Two-photon Rabi model: can a converged truncation be trusted?

A doublet (σz = ±1, σ₊ = σ₋† = |↑⟩⟨↓|) couples to an untruncated oscillator a. In units of a's quantum,
H = a†a + 6σz + 0.45(a² + a†²)(σ₊ + σ₋).
Among the states that H connects to |0,↓⟩ (no quanta), the lowest level seems to settle when a few are kept. Is that plateau the sector's ground energy?

Bounds are rounded outwards (lower ones down, upper ones up). Gaps and percentages come from the printed numbers, and the percentage for the plateau is rounded up.

a²σ₊ annihilates |0,↓⟩, and a†²σ₊ and a†²σ₋ alternately generate |0,↓⟩, |2,↑⟩, |4,↓⟩, |6,↑⟩, |8,↓⟩, …. In this chain d(n) = ⟨n|H|n⟩ and β(n) = ⟨n−1|H|n⟩², counting sites from 0.
|4j,↓⟩: d(2j) = 4j − 6, β(2j) = 0.2025(4j)(4j−1).
|4j+2,↑⟩: d(2j+1) = (4j+2) + 6 = 4j + 8, β(2j+1) = 0.2025(4j+2)(4j+1).
Thus d = −6, 8, −2, 12, 2, 16, 6, 20, … and β = 0, 0.405, 2.43, 6.075, 11.34, 18.225, 26.73, 36.855, ….

Cut after sites 1, 2, 3, 4, 6 and 8, the chain gives the upper bounds −6.02886904, −6.03016263, −6.03028637, −6.03029799, −6.03029965 and −6.03029969.

Further along, a flat wave of alternating sign has about this energy:
n | (d(n) + d(n+1))/2 | β(n+1) | β(n+2) | mean d minus both √β
2 | 5 | 6.075 | 11.34 | −0.832
4 | 9 | 18.225 | 26.73 | −0.439
10 | 21 | 93.555 | 111.78 | 0.755
20 | 41 | 348.705 | 383.13 | 2.75
40 | 81 | 1345.005 | 1411.83 | 6.75
100 | 201 | 8221.905 | 8385.93 | 18.8
200 | 401 | 32643.405 | 32969.43 | 38.8
400 | 801 | 130086.405 | 130736.43 | 78.8

For any weight q > 0, a link can lower the energy by at most qψ(n)² + (β/q)ψ(n−1)², by a completed square. So H ≥ diag R, with R(n) = d(n) − q(n) − β(n+1)/q(n+1) and q(0) = 0. The weights q(2j) = 0.625(4j) and q(2j+1) = 0.625(4j+2) give
R(2j) = 4j − 6 − 0.625(4j) − 0.324(4j+1) = 0.204j − 6.324,
R(2j+1) = 4j + 8 − 0.625(4j+2) − 0.324(4j+3) = 0.204j + 5.778.
So the lowest energy is E ≥ R(0) = −6.324.

Now keep up to 7 sites exact. For the tail, q(2j) = 0.6(4j) and q(2j+1) = 0.625(4j+2) give
R(2j) = 4j − 6 − 0.6(4j) − 0.324(4j+1) = 0.304j − 6.324,
R(2j+1) = 4j + 8 − 0.625(4j+2) − 0.3375(4j+3) = 0.15j + 5.7375.
Beyond site 6, R(n) ≥ R(8) = −5.108 ≥ x = −6.03031, so there the pivots of H − x, eliminated inwards by p(n) = d(n) − x − β(n+1)/p(n+1), are at least q(n). From q(7) = 8.75, rounding down:
p(6): 12.03031 − 36.855/8.75 → 7.81831
p(5): 22.03031 − 26.73/7.81831 → 18.61141
p(4): 8.03031 − 18.225/18.61141 → 7.05107
p(3): 18.03031 − 11.34/7.05107 → 16.42204
p(2): 4.03031 − 6.075/16.42204 → 3.66038
p(1): 14.03031 − 2.43/3.66038 → 13.36644
p(0): 0.03031 − 0.405/13.36644 → 0.00001
All are positive, so E ≥ −6.03031. Each row below is a separate certificate, whose pivots keep more digits than the worked ones. With S = d(0) − E ≈ 0.0303:
last site kept | lower (pivots) | upper (chain cut there) | gap/S | time
1 | −6.0312 | −6.0288 | 0.079 | 4 ms
2 | −6.03110 | −6.03016 | 0.031 | 4 ms
3 | −6.030308 | −6.030286 | 7.3e-4 | 4 ms
4 | −6.0303057 | −6.0302979 | 2.6e-4 | 4 ms
5 | −6.03029982 | −6.03029947 | 1.2e-5 | 4 ms
6 | −6.03029979 | −6.03029965 | 4.6e-6 | 10 ms

So the plateau is the lowest level, to within 0.0004% of S. The last trial state peaks on site 0, |0,↓⟩, with ⟨a†a⟩ ≈ 0.00623 and ⟨σz⟩ ≈ −0.995 (uncertified). The first bound is short by 969% of S.